Second-order bounds on the C3–C5 spin correlation in 2-cyanofuran

2-Cyanofuran, C₅H₃NO, is the planar ring O–C(CN)–CH–CH–CH, numbered 1 to 5 in that order, with C6–N7 on C2. The ring atoms lie on a circle in the yz plane, with z pointing from its centre to O1 and numbers increasing from +z towards +y, and outside bonds are radial. It has O1–C2 = 1.35, C2–C3 = 1.39, C3–C4 = 1.42, C4–C5 = 1.38, C5–O1 = 1.34, C2–C6 = 1.42, C6–N7 = 1.16 and C–H = 1.09 Å. Ĥ is the Coulomb Hamiltonian of 8 π electrons (40 more are frozen) in 7 orbitals: π₁² π₂² π₃² π₄² of Hartree–Fock (RHF) in cc-pVDZ, and the 3 virtual π combinations closest to the STO-3G space. Its rounded integrals define a finite-basis problem, not the continuum one. Energies are in Eh, with totals counted from E(RHF) = −320.372 Eh. The Fock levels are π₁ −0.678 (59% on O1), π₂ −0.506 (43% on C6), π₃ −0.421 (38% on C4), π₄ −0.340 (32% on C2), π₅ 0.165 (22% each on C3 and C5), π₆ 0.298 (41% on C4) and π₇ 0.405 (37% on C6). Percentages are uncertified weights of orbitals on atoms and, below, of vectors in excitations i → a of the RHF determinant (only the largest are listed).

ψ is the lowest of 490 ¹A′ states (in Cs), and A is the C3–C5 spin correlation, the scalar product of the π spins on the two atoms. Operators are projected on these states. Atomic orbitals are the valence STO-3G functions, projected on the active orbitals and Löwdin-orthogonalized. Enclose ⟨A⟩ in ψ with a width quadratic in the error of the trial states φ: Ritz vectors in the Hartree–Fock determinant's Krylov spaces. A sharp floor under the second level may be used. Bounds are rounded outwards. Widths are taken from the printed bounds; other table entries, intermediate steps and diagnostics use unrounded values.

As exceptions, shares of the width and ratios quoted in the text come from the printed numbers. The bound s on the sine of φ's angle to ψ is rounded up.

On the ¹A′ states, verified factorizations give A₋ = −0.75 ≤ A ≤ A₊ = 0.25. The second ¹A′ level (36% π₃ → π₅), rounded down, is β = 0.216. A verified Cholesky factorization of Ĥ − β plus a rank-one term proves that only ψ lies below it (this step needs the whole matrix, and is not timed below). Let E and a be the means in φ, r = (Ĥ − E)φ, σ = ‖r‖ and f = (A − a)φ. By Temple and Eckart, the sine of φ's angle to ψ is at most s = σ/√(σ² + (β − E)²).

For x ⊥ φ, subtracting [Ĥ, |x⟩⟨φ| − |φ⟩⟨x|] from A leaves ⟨A⟩ unchanged since ψ is an eigenstate (the hypervirial theorem). In φ, the mean becomes a′ = a − 2⟨r, x⟩ and the spread ρ = ‖f − Kx‖, where K is Ĥ − E projected off φ. Splitting ψ along and across φ then puts ⟨A⟩ between a′ ∓ 2sρ + s²(A∓ − a′ ∓ 2σ‖x‖), and solving Kx ≈ f removes the term linear in s.

Krylov 6 has E = −0.0752 and σ = 0.008423, so s = 0.008423/√(0.008423² + 0.2912²) ≈ 0.0290. It has a = 0.045971, ‖f‖ = 0.2295 and ⟨r, f⟩ = −4.86×10⁻⁵. On f, K has mean 0.67479 and root mean square 0.71267, so the best multiple is x = (0.67479/0.71267²) f = 1.33 f, with ρ = 0.2295×√(1 − (0.67479/0.71267)²) ≈ 0.0738. With x minimizing ρ among m vectors f, Kf, …:
m | ms | ρ | ‖x‖ | a′ | 2sρ | lower | upper
0 | – | 0.230 | 0 | 0.045971 | 0.0133 | 0.032 | 0.060
1 | 2 | 0.0738 | 0.305 | 0.046100 | 0.00427 | 0.0411 | 0.0506
2 | 10 | 0.0356 | 0.370 | 0.046130 | 0.00206 | 0.0433 | 0.0484
4 | 17 | 0.0118 | 0.408 | 0.046178 | 0.000683 | 0.0448 | 0.0471
8 | 28 | 0.00125 | 0.418 | 0.046183 | 7.24×10⁻⁵ | 0.04543 | 0.04644
16 | 44 | 1.13×10⁻⁵ | 0.418 | 0.046172 | 6.56×10⁻⁷ | 0.04549 | 0.04635

At m = 16 the bounds are 0.046172 − 6.56×10⁻⁷ − 0.000836×(0.796 + 0.0071) and 0.046172 + 6.56×10⁻⁷ + 0.000836×(0.204 + 0.0071). The two terms in ρ are then 0.15% of the width, against 95% at m = 0. The last x is 19% π₄² → π₅², 8.7% π₃ π₄ → π₅ π₆ and 5.5% π₄² → π₆², and its largest contributions to a′ − a are 0.00038 (π₄² → π₅²), −0.00023 (π₄ → π₅) and −0.00014 (π₃ → π₅).

Diagonalization gives 0.0461689, from which these errors are counted. Each row uses the first m within 15% of its best width (before clipping to A's range), and the last column divides its width by 0.0463, the distance from RHF's −0.0001 to the uncertified true 0.0462 (A₋ or A₊ marks a bound no better than that):
φ | dimension | σ | s | error of a | of the last a′ | width at m = 0 | m used | lower | upper | relative width
RHF | 1 | 0.253 | 0.761 | −0.046 | 0.0035 | 1.0 | 2 | −0.59 | A₊ | 18
Krylov 2 | 2 | 0.103 | 0.343 | −0.023 | 0.00021 | 0.45 | 4 | −0.07 | 0.10 | 3.7
Krylov 4 | 4 | 0.0279 | 0.0956 | −0.0052 | 6.6×10⁻⁵ | 0.099 | 8 | 0.038 | 0.049 | 0.24
Krylov 6 | 6 | 0.00842 | 0.0290 | −0.00020 | 2.7×10⁻⁶ | 0.028 | 16 | 0.04549 | 0.04635 | 0.019
Krylov 8 | 8 | 0.00331 | 0.0114 | 0.00045 | 1.2×10⁻⁶ | 0.011 | 16 | 0.04606 | 0.04620 | 0.0030
Krylov 12 | 12 | 0.000281 | 0.000965 | 5.0×10⁻⁵ | 3.1×10⁻⁸ | 0.00090 | 16 | 0.0461681 | 0.0461691 | 2.2×10⁻⁵

From Krylov 2 to Krylov 12, s falls 360-fold, the plain width 500-fold and the corrected one 170000-fold. The RHF value, −0.000098196, is first excluded by Krylov 4, and Krylov 12 proves that correlation in this space raises ⟨A⟩ by 0.0462662 to 0.0462673. ⟨A⟩ is positive, as Krylov 4 is the first to prove; RHF has it wrong.